Which occupied and virtual blocks of T1 and T2 matter: 8 electrons in 7 orbitals of the cation [CH2+]OC with its C1–O–C3 angle at 140°

The cation C₂H₅O⁺ (SMILES [CH2+]OC, with its heavy atoms numbered from the left), with its C1–O–C3 angle set to 140°. Bond lengths in Å: C1–O 1.23; O–C3 1.40; C1–H4 1.09. We keep 8 electrons in 7 localized RHF/cc-pVDZ orbitals, and freeze the other 16. Filled in the mean field: 1 = σ(O–C3), 2 = sp(O), 3 = σ(C1–H4), 4 = π(C1–O). Empty: 5 = π*(C1–O), 6 = σ*(O–C3), 7 = σ*(C1–H4).

H = Σ h_pq E_pq + ½ Σ (pq|rs)(E_pq E_rs − δ_qr E_ps), where E_pq = a_p†a_q + b_p†b_q, and a and b annihilate up and down electrons. Our bounds are for this finite model, defined by these rounded integrals, with h_pq = h_qp, (pq|rs) = (qp|rs) = (rs|pq) and all others zero. Repulsion integrals under 12 were replaced by their mean field. All energies are in millihartree.
h11 = −5080, h22 = −4906, h33 = −3553, h44 = −4584, h55 = −3559, h66 = −3224, h77 = −2603, h12 = −202, h13 = 38, h16 = −775, h17 = −67, h23 = −113, h26 = −30, h27 = 132, h37 = −320, h45 = 585, h67 = −58
(11|11) = 871, (11|22) = 641, (11|33) = 256, (11|44) = 598, (11|55) = 411, (11|66) = 674, (11|77) = 257, (22|22) = 872, (22|33) = 308, (22|44) = 637, (22|55) = 448, (22|66) = 502, (22|77) = 303, (33|33) = 729, (33|44) = 347, (33|55) = 476, (33|66) = 218, (33|77) = 647, (44|44) = 647, (44|55) = 497, (44|66) = 458, (44|77) = 337, (55|55) = 561, (55|66) = 328, (55|77) = 448, (66|66) = 659, (66|77) = 217, (77|77) = 637
(12|12) = 50, (14|14) = 54, (15|15) = 22, (16|16) = 158, (24|24) = 47, (25|25) = 20, (26|26) = 23, (35|35) = 39, (37|37) = 152, (45|45) = 130, (46|46) = 16, (57|57) = 24
(11|16) = 136, (11|17) = 42, (11|23) = 14, (11|26) = 24, (11|27) = −32, (11|36) = −14, (11|37) = 41, (11|45) = −167, (11|67) = 19, (22|12) = 50, (22|16) = 164, (22|17) = 17, (22|23) = 13, (22|26) = 12, (22|27) = −56, (22|37) = 43, (22|45) = −169, (22|67) = 15, (33|16) = 38, (33|17) = −18, (33|23) = −17, (33|26) = −15, (33|27) = 21, (33|36) = 27, (33|37) = 21, (33|45) = 83, (44|16) = 142, (44|17) = 15, (44|23) = 12, (44|27) = −26, (44|37) = 65, (44|45) = −123, (44|67) = 15, (55|16) = 84, (55|37) = 108, (55|45) = 30, (66|17) = 30, (66|26) = 26, (66|27) = −24, (66|36) = −18, (66|37) = 30, (66|45) = −116, (77|16) = 39, (77|17) = −17, (77|23) = −15, (77|26) = −14, (77|27) = 23, (77|36) = 24, (77|37) = −15, (77|45) = 72
(12|26) = 26, (12|45) = −18, (14|15) = −33, (14|24) = 22, (14|25) = −17, (14|46) = 24, (14|56) = −19, (15|24) = −15, (15|25) = 12, (15|46) = −16, (15|56) = 12, (16|27) = −12, (16|45) = −60, (16|67) = 13, (17|45) = −15, (24|25) = −29, (27|45) = 22, (34|35) = 17, (34|57) = 12, (35|47) = 12, (35|57) = 27, (37|45) = 28

We want the energy E of the lowest singlet to within 2, using only some blocks of the three-index conditions. A block takes each factor from one class of the mean field's orbitals: occupied (o), {1,2,3,4}; virtual (v), {5,6,7}. The variational 2-RDM (two-electron reduced density matrix) lower bound, or bootstrap, is a semidefinite program. Its unknowns are the one- and two-body moments (expectation values), and it minimizes ⟨H⟩ under conditions that the true state meets. The moments that it finds, the minimizer, need not be those of any state. They can be taken real, and averaged over spin rotations and the changes of orbitals' signs that leave H unchanged. We start with the sum rules ⟨N⟩ = 8, ⟨E_pq N⟩ = 8⟨E_pq⟩ and ⟨S²⟩ = 0, and with ⟨O†O⟩ ≥ 0 for every O that removes two electrons (the P condition), adds two (Q) or moves one (G). At each step we try further conditions, shortlist them, and from that list keep the cheapest that meets the target, or else the cheapest that gains at least nine tenths as much as the best. A new block can be a matrix of its own, or share one with other blocks, which adds the entries between them. If it joins the last matrix that we kept, we count only the rise in cost.

For orbital 1, say, α1 = a1†a1, β1 = b1†b1, α1′ = 1 − α1, n1 = E11, and m1 = 2 − n1. A configuration lists the number of electrons in each orbital. The upper bound comes from a truncated configuration-interaction (CI) trial state, here CISD (up to two electrons moved from 2222000), at −22331.21. Its main configurations, with their weights rounded down, are 2222000 96.4%, 2220200 1.5%, 2202002 0.68%, 0222020 0.40%, 2221100 0.30%, 1221110 0.28%. We build several such states with the help of full CI, which is affordable here, and pick one with a small error. Full CI also guides the search, by showing how much is left to gain. Numbers are computed in floating point unless they are called proved. Proved bounds are rounded outwards. Unproved energies and gains can be off by 1 in their last digit, as we round them so that they add up. Working uses the printed numbers, an expectation value given without working uses the unrounded moments, and a 0 may be a small number rounded.

Step 1. P, Q and G give −22338.95, which leaves a gap of 7.74. We show a few of the moments, rounded, in units of 10⁻⁴. We mostly pick ones that differ a lot from the trial state's, or that a test below depends on.
moment | meaning | trial state | minimizer
m1n6 | holes in σ(O–C3) times electrons in σ*(O–C3) | 194 | 256
m3m4 | holes in σ(C1–H4) times holes in π(C1–O) | 12 | 197
m3n5 | holes in σ(C1–H4) times electrons in π*(C1–O) | 42 | 233
m3n6 | holes in σ(C1–H4) times electrons in σ*(O–C3) | 0 | 179
m3n7 | holes in σ(C1–H4) times electrons in σ*(C1–H4) | 288 | 374
n5n6 | electrons in π*(C1–O) times electrons in σ*(O–C3) | 29 | 218
E54² | a pair from π(C1–O) to π*(C1–O) | −2448 | −2693
Against the trial state, the minimizer changes the terms of H that move no electrons by +11.1. Among the others, it saves most on moving a pair from π(C1–O) to π*(C1–O) (−3.2), then a pair from σ(C1–H4) to σ*(C1–H4) (−3.0), then a pair from σ(O–C3) to σ*(O–C3) (−2.9).
With K = n5 + n6 + n7 electrons excited, ⟨K(K − 1)⟩/⟨K⟩ would be 1 for double excitations alone. It is 0.95 in the trial state and 1.91 in the minimizer, whose excitations come in larger bunches.

To find the numbered tests, we scan thousands of simple three-index inequalities at the minimizer, and pick a few that it breaks, favouring short ones with a large estimated gain.

Erdahl's T2 condition is ⟨O†O + OO†⟩ ≥ 0 for any sum O of products of a creator followed by two annihilators. The three-body terms cancel.
(1) This tests a diagonal element of T2 on σ(O–C3), π*(C1–O) and σ*(O–C3), with u = b5†a1a6, writing (u,v) for ⟨u†v + vu†⟩.
(u,u) = ⟨α1β5′α6 + α1′β5α6′⟩ = ⟨α6 + α1′β5 − α1′α6 − β5α6⟩ = 81 + 28 − 70 − 64 = −25, which is impossible. The trial state gives 3.4.

T1 is like T2, but for products of three annihilators.
(2) This tests the spins and occupations of σ(C1–H4), π*(C1–O) and σ*(C1–H4) with the T1 operators u = a3a5b7 and v = a3b5a7.
(u,u) = ⟨α3α5β7 + α3′α5′β7′⟩ = ⟨α3′ − α3′α5 − α3′β7 + α5β7⟩ = 103 − 53 − 93 + 33 = −10, which is already impossible
(v,v) = ⟨α3β5α7 + α3′β5′α7′⟩ = ⟨α3′ − α3′β5 − α3′α7 + β5α7⟩ = 103 − 63 − 94 + 33 = −21, which is already impossible
(u,v) = ⟨−a5†b7†b5a7⟩ = −7
For O = u + v, (O,O) = −10 + (−21) + 2(−7) = −45, which is impossible. The trial state gives 4.2.

A condition's cost is its number of Lagrange multipliers: one for an equation or inequality, and r(r + 1)/2 for each spin block with r rows, which makes 3724 for P, Q and G. Its least eigenvalue is that of its matrix at the current minimizer, in the moments' units, with a row for each distinct product of operators. Its gain is the rise in the bound when we add it and solve again.
condition | cost | least eigenvalue | gain
T1 on ooo | 220 | 9653 | 0.00
T1 on oov | 1347 | −37 | 1.89
T1 on ovv | 744 | −43 | 1.62
T1 on vvv | 37 | 9649 | 0.00
T2 on o†oo | 2380 | −8.4 | 0.22
T2 on o†ov | 5832 | −35 | 2.25
T2 on o†vv | 744 | 9632 | 0.00
T2 on v†oo | 1347 | 9634 | 0.00
T2 on v†ov | 3294 | −37 | 1.86
T2 on v†vv | 423 | −11 | 0.04
We keep T2 on o†ov, and the gap falls to 5.49.

Step 2.
moment | meaning | trial state | minimizer
m3n5 | holes in σ(C1–H4) times electrons in π*(C1–O) | 42 | 210
m3n6 | holes in σ(C1–H4) times electrons in σ*(O–C3) | 0 | 133
m3n7 | holes in σ(C1–H4) times electrons in σ*(C1–H4) | 288 | 355
n5n6 | electrons in π*(C1–O) times electrons in σ*(O–C3) | 29 | 141
E73² | a pair from σ(C1–H4) to σ*(C1–H4) | −1628 | −1766
⟨K(K − 1)⟩/⟨K⟩ is 1.68, against 0.95 in the trial state.

(3) This tests a diagonal element of T1 on σ(C1–H4), π*(C1–O) and σ*(C1–H4), with u = a3a5a7.
(u,u) = ⟨α3α5α7 + α3′α5′α7′⟩ = ⟨α3′ − α3′α5 − α3′α7 + α5α7⟩ = 110 − 54 − 90 + 26 = −8, which is impossible. The trial state gives 1.9.

(4) This tests the amplitude for moving two electrons from σ(O–C3) and σ*(O–C3) to π*(C1–O) with the T2 operators u = b5†a1a6 and v = b6†a5a6.
(u,u) = ⟨α1β5′α6 + α1′β5α6′⟩ = ⟨α6 + α1′β5 − α1′α6 − β5α6⟩ = 74 + 26 − 65 − 43 = −8, which is already impossible
(v,v) = ⟨α5α6β6′ + α5′α6′β6⟩ = ⟨β6 + α5α6 − α5β6 − α6β6⟩ = 74 + 27 − 43 − 56 = 2
(u,v) = ⟨−a5†b5†b6a1⟩ = 8
For O = 2u − v, (O,O) = 4(−8) + 2 − 4(8) = −62, which is impossible. The trial state gives 20.8.

From here on we list a block on its own only if its least eigenvalue is negative, and among the six lowest for single blocks. We try only a few shared matrices: up to five that add a block to the last matrix that we kept and, from step 3, up to two that pair new blocks of the other type, T1 or T2. Where there are more to choose from, we compare their least eigenvalues, and favour low ones. We solve with 14 conditions, and list 9.
condition | cost | least eigenvalue | gain
T1 on oov | 1347 | −8.4 | 0.38
T1 on ovv | 744 | −10 | 0.32
T2 on v†ov | 3294 | −15 | 0.55
T2 on v†vv | 423 | −7.4 | 0.03
T2 on o†ov and o†oo in one matrix | 9676 | −11 | 0.37
T2 on o†ov and o†vv in one matrix | 4776 | −3.7 | 0.17
T2 on o†ov and v†oo in one matrix | 6819 | −21 | 1.09
T2 on o†ov and v†ov in one matrix | 11934 | −18 | 1.42
T2 on o†ov and v†vv in one matrix | 3447 | −17 | 0.96
We keep T2 on o†ov and v†ov in one matrix, and the gap falls to 4.07.

Step 3.
moment | meaning | trial state | minimizer
m1m3 | holes in σ(O–C3) times holes in σ(C1–H4) | 0 | 126
m3n6 | holes in σ(C1–H4) times electrons in σ*(O–C3) | 0 | 122
m3n7 | holes in σ(C1–H4) times electrons in σ*(C1–H4) | 288 | 350
n5n7 | electrons in π*(C1–O) times electrons in σ*(C1–H4) | 18 | 108
E73² | a pair from σ(C1–H4) to σ*(C1–H4) | −1628 | −1740
⟨K(K − 1)⟩/⟨K⟩ is 1.56, against 0.95 in the trial state.

(5) This tests the amplitude for moving a pair from σ(C1–H4) to π*(C1–O) with the T1 operators u = a3b3a7, v = a4b4a7 and w = a5b5a7.
(u,u) = ⟨α3β3α7 + α3′β3′α7′⟩ = ⟨α7 + α3′β3′ − α3′α7 − β3′α7⟩ = 92 + 93 − 88 − 87 = 10
(v,v) = ⟨α4β4α7 + α4′β4′α7′⟩ = ⟨α7 + α4′β4′ − α4′α7 − β4′α7⟩ = 92 + 171 − 15 − 16 = 232
(w,w) = ⟨α5β5α7 + α5′β5′α7′⟩ = ⟨1 − α5 − β5 − α7 + α5β5 + α5α7 + β5α7⟩ = 10000 − 240 − 240 − 92 + 191 + 24 + 30 = 9673
(u,v) = ⟨a4†b4†b3a3⟩ = 41
(u,w) = ⟨a5†b5†b3a3⟩ = −388
(v,w) = ⟨a5†b5†b4a4⟩ = −1259
For O = 20u + 2v + w, (O,O) = 400(10) + 4(232) + 9673 + 80(41) + 40(−388) + 4(−1259) = −2675, which is impossible. The trial state gives 2116.

(6) This tests the amplitude for moving a pair from σ(C1–H4) to π*(C1–O) with the T2 operators u = b5†a3a7, v = b4†a2a3 and w = b3†a5a7.
(u,u) = ⟨α3β5′α7 + α3′β5α7′⟩ = ⟨α7 + α3′β5 − α3′α7 − β5α7⟩ = 92 + 38 − 88 − 30 = 12
(v,v) = ⟨α2α3β4′ + α2′α3′β4⟩ = ⟨β4′ + α2′α3′ − α2′β4′ − α3′β4′⟩ = 219 + 9 − 5 − 21 = 202
(w,w) = ⟨β3′α5α7 + β3α5′α7′⟩ = ⟨1 − β3′ − α5 − α7 + β3′α5 + β3′α7 + α5α7⟩ = 10000 − 102 − 240 − 92 + 38 + 87 + 24 = 9715
(u,v) = ⟨a7†b4†b5a2⟩ = 28
(u,w) = ⟨−a5†b5†b3a3⟩ = 388
(v,w) = 0
For O = 20u − 3v − w, (O,O) = 400(12) + 9(202) + 9715 − 120(28) − 40(388) + 6(0) = −2547, which is impossible. The trial state gives 2685.

We solve with 14 conditions, and list 8.
condition | cost | least eigenvalue | gain
T1 on oov | 1347 | −3.3 | 0.12
T1 on ovv | 744 | −1.4 | 0.02
T2 on o†ov, v†ov and o†oo in one matrix | 15148 | −7.5 | 0.87
T2 on o†ov, v†ov and o†vv in one matrix | 7800 | −22 | 0.90
T2 on o†ov, v†ov and v†oo in one matrix | 10923 | −22 | 1.00
T2 on o†ov, v†ov and v†vv in one matrix | 5715 | −6.6 | 0.54
T1 on ooo and ovv in one matrix | 1732 | −15 | 0.84
T1 on oov and vvv in one matrix | 1786 | −12 | 0.56
The last addition has cut the gain of T1 on ovv from 0.32 to 0.02. We keep T2 on o†ov, v†ov and o†vv in one matrix, and the gap falls to 3.17.

Step 4.
moment | meaning | trial state | minimizer
m4 | holes in π(C1–O) | 389 | 437
n5 | electrons in π*(C1–O) | 407 | 471
m3n5 | holes in σ(C1–H4) times electrons in π*(C1–O) | 42 | 99
m3n7 | holes in σ(C1–H4) times electrons in σ*(C1–H4) | 288 | 333
E73² | a pair from σ(C1–H4) to σ*(C1–H4) | −1628 | −1721
Against the trial state, the minimizer changes the terms of H that move no electrons by +7.1. Among the others, it saves most on moving a pair from σ(C1–H4) to σ*(C1–H4) (−1.4), then a pair from π(C1–O) to π*(C1–O) (−1.3), then a pair from σ(O–C3) to σ*(O–C3) (−1.2).
⟨K(K − 1)⟩/⟨K⟩ is 1.17, against 0.95 in the trial state.

(7) This tests the amplitude for moving a pair from π(C1–O) to π*(C1–O) with the T1 operators u = a3a7b7, v = a3a5b5 and w = a3a4b4.
(u,u) = ⟨α3α7β7 + α3′α7′β7′⟩ = ⟨α3′ − α3′α7 − α3′β7 + α7β7⟩ = 97 − 84 − 82 + 76 = 7
(v,v) = ⟨α3α5β5 + α3′α5′β5′⟩ = ⟨α3′ − α3′α5 − α3′β5 + α5β5⟩ = 97 − 24 − 25 + 189 = 237
(w,w) = ⟨α3α4β4 + α3′α4′β4′⟩ = ⟨1 − α3′ − α4′ − β4′ + α3′α4′ + α3′β4′ + α4′β4′⟩ = 10000 − 97 − 219 − 219 + 6 + 13 + 173 = 9657
(u,v) = ⟨a7†b7†b5a5⟩ = 26
(u,w) = ⟨a7†b7†b4a4⟩ = 29
(v,w) = ⟨a5†b5†b4a4⟩ = −1275
For O = 18u − 7v − w, (O,O) = 324(7) + 49(237) + 9657 − 252(26) − 36(29) + 14(−1275) = −1908, which is impossible. The trial state gives 383.

We solve with 12 conditions, and list 7.
condition | cost | least eigenvalue | gain
T1 on oov | 1347 | −0.78 | 0.00
T1 on ovv | 744 | −2.6 | 0.03
T2 on o†ov, v†ov, o†vv and o†oo in one matrix | 17740 | −12 | 1.08
T2 on o†ov, v†ov, o†vv and v†oo in one matrix | 12867 | −5.8 | 0.49
T2 on o†ov, v†ov, o†vv and v†vv in one matrix | 6795 | −5.0 | 0.36
T1 on ooo and ovv in one matrix | 1732 | −6.4 | 0.37
T1 on oov and vvv in one matrix | 1786 | −4.0 | 0.10
We keep T2 on o†ov, v†ov, o†vv and o†oo in one matrix, and the gap falls to 2.09.

Step 5.
moment | meaning | trial state | minimizer
m4 | holes in π(C1–O) | 389 | 436
n5 | electrons in π*(C1–O) | 407 | 459
m4n5 | holes in π(C1–O) times electrons in π*(C1–O) | 699 | 783
E54² | a pair from π(C1–O) to π*(C1–O) | −2448 | −2577
E73² | a pair from σ(C1–H4) to σ*(C1–H4) | −1628 | −1712

We solve with 10 conditions, and list 4.
condition | cost | least eigenvalue | gain
T2 on o†ov, v†ov, o†vv, o†oo and v†oo in one matrix | 16371 | −2.7 | 0.29
T2 on o†ov, v†ov, o†vv, o†oo and v†vv in one matrix | 8739 | −1.8 | 0.22
T1 on oov and ovv in one matrix | 4035 | −0.71 | 0.00
T1 on ooo and ovv in one matrix | 1732 | −0.22 | 0.00
We keep T2 on o†ov, v†ov, o†vv, o†oo and v†vv in one matrix, and the gap falls to 1.87.

T2′ extends T2 by letting each of its two squares add its own single annihilators, on any of the same orbitals, to O.
These five additions cost 52045, and meet the target. For comparison, P, Q and G would leave 2.78 with all of T1 at a cost of 6958, or 1.63 with all of T2′ at a cost of 74781.

For the conditions that we kept, the Lagrange multipliers write H as a constant plus terms with nonnegative expectation values (a sum-of-squares certificate, too long to print). Rounding them and the trial state, checking in exact arithmetic and rounding the result outwards proves −22333.09 ≤ E ≤ −22331.21.
Evaluating the certificate in the trial state shows where the remaining gap is, rounded so as to add up: 0.16 in P, 0.21 in Q, 0.41 in G and 1.09 in T2 on o†ov, v†ov, o†vv, o†oo and v†vv in one matrix. Full CI gives −22332.76, so 1.55 of the gap is the trial state's own error.